The octupole polarizability of a state bound exactly at threshold, in three dimensions

One particle moves in the 3D continuum with H = −½∇² + V and V = (276r² − 36)/(1 + r²)². The positive function ψ = (1 + r²)⁻¹² solves Hψ = Eψ with E = 0, and so is the ground state. For W = r³ P₃(cos θ), bound α = 2⟨Wψ|(H − E)⁻¹|Wψ⟩/⟨ψ|ψ⟩ from both sides, using only averages in ψ. Bounds are rounded outwards. Widths are taken from the printed bounds; other table entries, intermediate steps and diagnostics use unrounded values.

As an exception, percentages come from the printed numbers.

The density ψ² has ⟨r⁴⟩ = 15/1763, ⟨r⁶⟩ = 35/22919 and ⟨r⁸⟩ = 315/848003. With u = rψ′/ψ, ⟨u²r⁴⟩ = 1134/8815, ⟨u²r⁶⟩ = 4158/114595 and ⟨u²r⁸⟩ = 4158/326155, and by parts ⟨2urᵏ⟩ = −(k + 3)⟨rᵏ⟩. The angular factor Y = P₃(cos θ) has mean square 1/7, and −r²∇²Y = 12Y.

For a trial response Fψ, the energy above E is ½⟨|∇F|²⟩, so Hylleraas's principle reads α ≥ ⟨4FW − |∇F|²⟩. With F = f(r)Y this is (1/7)⟨4fr³ − f′² − 12f²/r²⟩. The best multiple of r³ gives Kirkwood's α ≥ (1/7)×(70/22919)²/(315/1763) = 20/2681523 ≈ 7.458×10⁻⁶. Adding r⁵ gives the matrix [315/1763, 945/22919; 945/22919, 315/22919] and source v = (70/22919, 630/848003), so f = 5r³/333 + r⁵/111 and α ≥ (1/7)×(5.25524×10⁻⁵) ≈ 7.5074×10⁻⁶.

From above, take any flow J that carries the induced charge, −∇·(ψ²J) = 2ψ²W. Then ⟨4FW − |∇F|²⟩ = ⟨|J|² − |J − ∇F|²⟩, so α ≤ ⟨|J|²⟩ (Thomson's principle), with no need for a gap. For J = aY r̂ + br∇Y, any a(r) fixes 12b = 2r⁴ + ra′ + (2 + 2u)a, and α ≤ (1/7)⟨a² + 12b²⟩. A purely angular flow gives α ≤ (1/21)⟨r⁸⟩ = 15/848003 ≈ 1.769×10⁻⁵. For a = cr², the bound is (1/84)[1260/848003 − 2×(350/22919)c + Bc²], with B = 4×(1134/8815) − 28×(15/1763) = 2436/8815. At c = 125/2262 it is α ≤ 7.643×10⁻⁶. Two terms have B = [2436/8815, 7182/114595; 7182/114595, 2268/114595] and the source 5v, so a = 5r²/111 + 5r⁴/111 and α ≤ 2120/282384999 ≈ 7.5075×10⁻⁶.

With n terms on each side (powers 3, 5, 7, 9, … in f, and one lower in a):
n | ms | α ≥ | α ≤ | width/α
1 | 0.7 | 7.45×10⁻⁶ | 7.65×10⁻⁶ | 2.7%
2 | 2 | 2120/282384999 | 2120/282384999 | 0

The bounds meet, so J = ∇F and α is exact. Kirkwood's value, 20/2681523, is 0.65% too low. The continuum starts at E itself, so no bound that divides by a gap applies.